Lower bounds from spin-reflection positivity for a 12-site piece of the square lattice in the extended Hubbard model

The sites, with one orbital each, lie on a square grid:

 1   2   3   4   5
     6       7   8
 9  10  11  12

The 13 nearest-neighbour bonds are 1–2–3–4–5, 7–8, 9–10–11–12, 2–6, 4–7, 5–8, 6–10 and 7–12. The Hamiltonian is H = −t Σ hᵢⱼ + U Σ nᵢ↑nᵢ↓ + V Σ (nᵢ − 1)(nⱼ − 1), where hᵢⱼ = Σσ (c†ᵢσ cⱼσ + h.c.) hops along a bond. Here t = 1, U = 4 and V = 1.5 on the bonds, so energies are in units of t.

E(M) is the lowest energy of this finite lattice model with 12 electrons and Sᶻ = M, that is, with total spin at least M. We certify these energies and the spin gap.

Bounds are rounded outwards (lower ones down, upper ones up), unless marked ≈. Differences and percentages come from the printed numbers, and errors marked < are rounded up.

Sites 1, 3, 5, 6, 7, 9 and 11 form one sublattice, against five in the other, and we start from half the difference, M = 1. Exchange particles and holes for the down spins, with a sign on one sublattice. A state becomes a 792×792 matrix W, indexed by the occupations a of seven up electrons and b of seven down holes. H acts as L(W) = TW + WT + D∘W, where T is the spinless hopping, ∘ multiplies entries, and D(a, b) = ½Σᵢⱼ Vᵢⱼ(aᵢ − bᵢ)(aⱼ − bⱼ) with Vᵢᵢ = 4. Moving one electron from site 1 to 2 costs D = 4 − 1.5 = 2.5. The matrix V has no eigenvalue below 0.44, so the cross term −a·Vb is minus a Gram matrix.

Replacing a Hermitian W by |W| can't raise that term and changes no other, so some lowest state has W₀ ⪰ 0 (Lieb). If W ≻ 0 and L(W) ⪰ eW, then E(1) tr(W₀W) = tr(W₀L(W)) ≥ e tr(W₀W). This matrix form of Barta's bound needs only 792×792 factorizations for 627,264 amplitudes. The one-electron levels are ±2.367, ±1.932, ±1.631, ±0.859, ±0.518 and 0 (twice). W = 1 has L(W) = 2T, so the lowest seven give e ≈ 2×(−7.307) = −14.614. The best determinant found gives −7.82050 and a converged Lanczos vector −8.71289. Errors below are measured from the latter, as shares of the correlation energy between the two, 0.89239.

The matrix exp(−βT) is a projected spin-density-wave state, and multiplying its entries by exp(−gD), a Jastrow factor, keeps it positive. With tr W² = 1 and δ = 10⁻⁷ added to the diagonal, the largest e and the Rayleigh quotient bracket E(1) (a dash is below −100):

β | g = 0 | g = 0.05 | g = 0.1 | g = 0.2 | g = 0.3
0.3 | [−11.0, −6.0] | [−11.2, −5.5] | [−11.5, −5.1] | [−12.1, −4.2] | [−12.6, −3.4]
0.5 | [−11.6, −7.4] | [−10.2, −7.2] | [−10.4, −6.9] | [−11.0, −6.0] | [−11.7, −5.1]
0.7 | [−31, −7.85] | [−13.3, −7.91] | [−9.8, −7.78] | [−10.4, −7.1] | [−11.2, −6.2]
1.5 | [–, −7.3] | [−52, −7.96] | [−22, −8.32] | [−10.3, −8.41] | [−10.9, −7.91]
3 | [–, −6.8] | [−66, −7.6] | [−32, −8.14] | [−15.4, −8.51] | [−12.8, −8.26]
10 | [–, −6.5] | [–, −7.4] | [–, −7.97] | [−98, −8.42] | [−66, −8.25]

The best lower bound here, at β = 0.7 and g = 0.1, errs by 122%, and the best upper bound, at β = 3 and g = 0.2, by 23%. The latter state's own lower bound is worse than that of W = 1. Lanczos vectors grown from W = 1 needn't be positive, so δ is tuned for their lower bounds.

steps | least eigenvalue of W | δ | E(1) ≥ | error | E(1) ≤ | error
4 | −0.03 | 0.1 | −11.47 | 309% | −7.216 | 168%
8 | −0.007 | 0.03 | −10.02 | 146% | −8.410 | 34%
12 | −0.008 | 0.1 | −11.65 | 329% | −8.640 | 8.2%
16 | −0.003 | 0.03 | −12.05 | 374% | −8.701 | 1.3%
24 | −10⁻⁴ | 0.001 | −9.36 | 73% | −8.71273 | 0.018%
32 | −2×10⁻⁵ | 10⁻⁴ | −8.793 | 9.0% | −8.71289 | <0.002%

After 117 Lanczos steps, W's eigenvalues begin 0.836, 0.222, 0.200, 0.195 and 0.170. With δ = 10⁻⁹ it proves −8.71290 ≤ E(1) ≤ −8.71289, in 7.7 s. Other sectors go the same way.

M | size of W | free electrons | E(M) ≥ | E(M) ≤ | E(M) − E(M − 1)
0 | 924 | −14.614 | −8.7130 | −8.7128 | –
1 | 792 | −14.614 | −8.7129 | −8.7128 | [−0.0001, 0.0002]
2 | 495 | −13.578 | −8.0627 | −8.0626 | [0.6501, 0.6503]
3 | 220 | −11.860 | −6.9405 | −6.9404 | [1.1221, 1.1223]
4 | 66 | −8.598 | −4.9609 | −4.9608 | [1.9795, 1.9797]
5 | 12 | −4.734 | −2.6678 | −2.6677 | [2.2930, 2.2932]
6 | 1 | 0.000 | 0.0000 | 0.0000 | [2.6677, 2.6678]

So E(1) belongs to a triplet, no state lies more than 0.0002 below it, and the lowest state of higher spin is 0.6501 to 0.6503 above it, against 1.036 for free electrons.